Handy–Bessis bounds for a superconducting island with Josephson energy −6 cos φ + 20 cos 2φ

A superconducting island has H = 4n² + V in units of its charging energy e²/2C, with V = −6 cos φ + 20 cos 2φ. The phase φ has period 2π, and n = −i d/dφ counts Cooper pairs, with no cut-off. V has local minima of −20.2 at φ ≈ ±1.50; a local maximum of 14.0 at φ = 0; a local maximum of 26.0 at φ = π. Bound the lowest level, E₀.

Bounds, including derived ones, are rounded outwards (lower ones down, upper ones up). Widths come from the printed numbers, and keep two significant digits.

The lowest state has no node, so cₜ = ∫ψ cos tφ dφ are the moments of a positive measure. For a test function h, (H − E)h = R with
  R = −4h″ + (−6 cos φ + 20 cos 2φ − E)h.
At E = E₀, ∫Rψ dφ = 0. Taking h = cos tφ gives
  10cₜ₊₂ − 3cₜ₊₁ + [4t² − E]cₜ − 3cₜ₋₁ + 10cₜ₋₂ = 0
With c₀ = 1, in terms of E and c₁,
  c₂ = 0.05E + 0.3c₁
  c₃ = 0.3 + 0.015E − 1.31c₁ + 0.1Ec₁
  c₄ = (−1820 − 151E + 10E² − 1146c₁ + 120Ec₁)/2000
  c₅ = (−27060 − 633E + 60E² + 72682c₁ − 9460Ec₁ + 200E²c₁)/20000
  c₆ = (1101620 + 67441E − 7730E² + 100E³ + 812886c₁ − 110640Ec₁ + 1800E²c₁)/200000

Their Toeplitz matrix must be positive. Where that fails, some h has R > 0, which the integral above forbids at E₀. At E = −10,
  h = 8.7 + 0.5 cos φ − 6 cos 2φ − cos 3φ + cos 4φ
  h″ = −0.5 cos φ + 24 cos 2φ + 9 cos 3φ − 16 cos 4φ
  R = 25.5 − 32.2 cos φ + 29.5 cos 2φ − 26 cos 3φ + 17 cos 4φ − 13 cos 5φ + 10 cos 6φ
R is positive, with minimum 2.2 at φ ≈ ±1.49. As h > 0 too, the local energy E + R/h exceeds E, and E₀ > −10 (Barta).
At E = −9.04,
  h = 127.3 + 23 cos φ − 105 cos 2φ − 11.7 cos 3φ + 14 cos 4φ + 1.6 cos 5φ − cos 6φ
  h″ = −23 cos φ + 420 cos 2φ + 105.3 cos 3φ − 224 cos 4φ − 40 cos 5φ + 36 cos 6φ
  R = 31.792 − 35.88 cos φ + 22.9 cos 2φ − 7.968 cos 3φ − 7.14 cos 4φ + 18.464 cos 5φ − 17.84 cos 6φ + 19 cos 7φ − 10 cos 8φ
R is positive, with minimum 2.3 at φ ≈ ±2.10. Also h > 0, so E₀ > −9.04.
At E = −7.5,
  h = −7.3 − 2 cos φ + 7 cos 2φ + cos 3φ − cos 4φ
  h″ = 2 cos φ − 28 cos 2φ − 9 cos 3φ + 16 cos 4φ
  R = 21.25 − 10.2 cos φ + 11.5 cos 2φ + 5.5 cos 3φ − 4.5 cos 4φ + 13 cos 5φ − 10 cos 6φ
R is positive, with minimum 2.0 at φ ≈ ±1.90. Here h < 0, so the local energy E + R/h is below E, and E₀ < −7.5.
At E = −8.83,
  h = −125.2 − 26 cos φ + 106 cos 2φ + 11.8 cos 3φ − 14 cos 4φ − 1.6 cos 5φ + cos 6φ
  h″ = 26 cos φ − 424 cos 2φ − 106.2 cos 3φ + 224 cos 4φ + 40 cos 5φ − 36 cos 6φ
  R = 32.484 − 42.38 cos φ + 30.58 cos 2φ − 23.006 cos 3φ + 19.78 cos 4φ − 17.128 cos 5φ + 17.63 cos 6φ − 19 cos 7φ + 10 cos 8φ
R is positive, with minimum 2.5 at φ ≈ ±1.78. Here h < 0, so the local energy E + R/h is below E, and E₀ < −8.83.
The table has the best bounds found as more moments are used, each with an exactly checked h. Diagonalization guides the search for E. The interval's width is relative to the first excitation energy, E₁ − E₀ ≈ 0.384.

moments up to | largest parity block | E₀ | width | seconds
harmonic 2 | 2 | [−20.24, 26.21] | 120 | 0.02
harmonic 4 | 3 | [−13.89, 1.32] | 40 | 0.02
harmonic 6 | 4 | [−9.70, −7.89] | 4.7 | 0.02
harmonic 8 | 5 | [−9.01, −8.86] | 0.39 | 0.02
harmonic 10 | 6 | [−8.9357, −8.9278] | 0.021 | 0.03
harmonic 12 | 7 | [−8.93197, −8.93171] | 6.8×10⁻⁴ | 0.03
harmonic 14 | 8 | [−8.9318424, −8.9318367] | 1.5×10⁻⁵ | 0.04
harmonic 16 | 9 | [−8.931839581, −8.931839493] | 2.3×10⁻⁷ | 0.04

E₀ is concave in the coefficient of cos φ in V, with slope ⟨cos φ⟩. The same method gives E₀ ≥ −8.99913153 at −6.6 and E₀ ≥ −8.87101245 at −5.4. The chords to E₀ ≤ −8.931839493 at −6 put ⟨cos φ⟩ in [0.101, 0.113], and diagonalization gives 0.107.

Let E* be the lowest level for V = −3 cos φ + 20 cos 2φ. With test functions h,
  R = −4h″ + (−3 cos φ + 20 cos 2φ − E)h
  10cₜ₊₂ − 1.5cₜ₊₁ + [4t² − E]cₜ − 1.5cₜ₋₁ + 10cₜ₋₂ = 0
  c₂ = 0.05E + 0.15c₁
  c₃ = (60 + 3E − 551c₁ + 40Ec₁)/400
  c₄ = (−7820 − 631E + 40E² − 2373c₁ + 240Ec₁)/8000
At E = −8.77,
  h = 120.7 + 11 cos φ − 102 cos 2φ − 5.6 cos 3φ + 14 cos 4φ + 0.8 cos 5φ − cos 6φ
  h″ = −11 cos φ + 408 cos 2φ + 50.4 cos 3φ − 224 cos 4φ − 20 cos 5φ + 36 cos 6φ
  R = 22.039 − 14.63 cos φ + 19.36 cos 2φ − 0.712 cos 3φ − 4.02 cos 4φ + 11.516 cos 5φ − 13.97 cos 6φ + 9.5 cos 7φ − 10 cos 8φ
R is positive, with minimum 1.3 at φ ≈ ±2.12. Also h > 0, so E* > −8.77.
At E = −8.62,
  h = −119.2 − 12.4 cos φ + 103 cos 2φ + 5.7 cos 3φ − 14 cos 4φ − 0.8 cos 5φ + cos 6φ
  h″ = 12.4 cos φ − 412 cos 2φ − 51.3 cos 3φ + 224 cos 4φ + 20 cos 5φ − 36 cos 6φ
  R = 21.096 − 20.388 cos φ + 21.91 cos 2φ − 11.166 cos 3φ + 15.97 cos 4φ − 10.396 cos 5φ + 13.82 cos 6φ − 9.5 cos 7φ + 10 cos 8φ
R is positive, with minimum 1.2 at φ ≈ ±1.12. Here h < 0, so the local energy E + R/h is below E, and E* < −8.62.
Moments up to harmonic 16 put E* in [−8.692050157, −8.692050109], and E* − E₀ in [0.239789336, 0.239789472].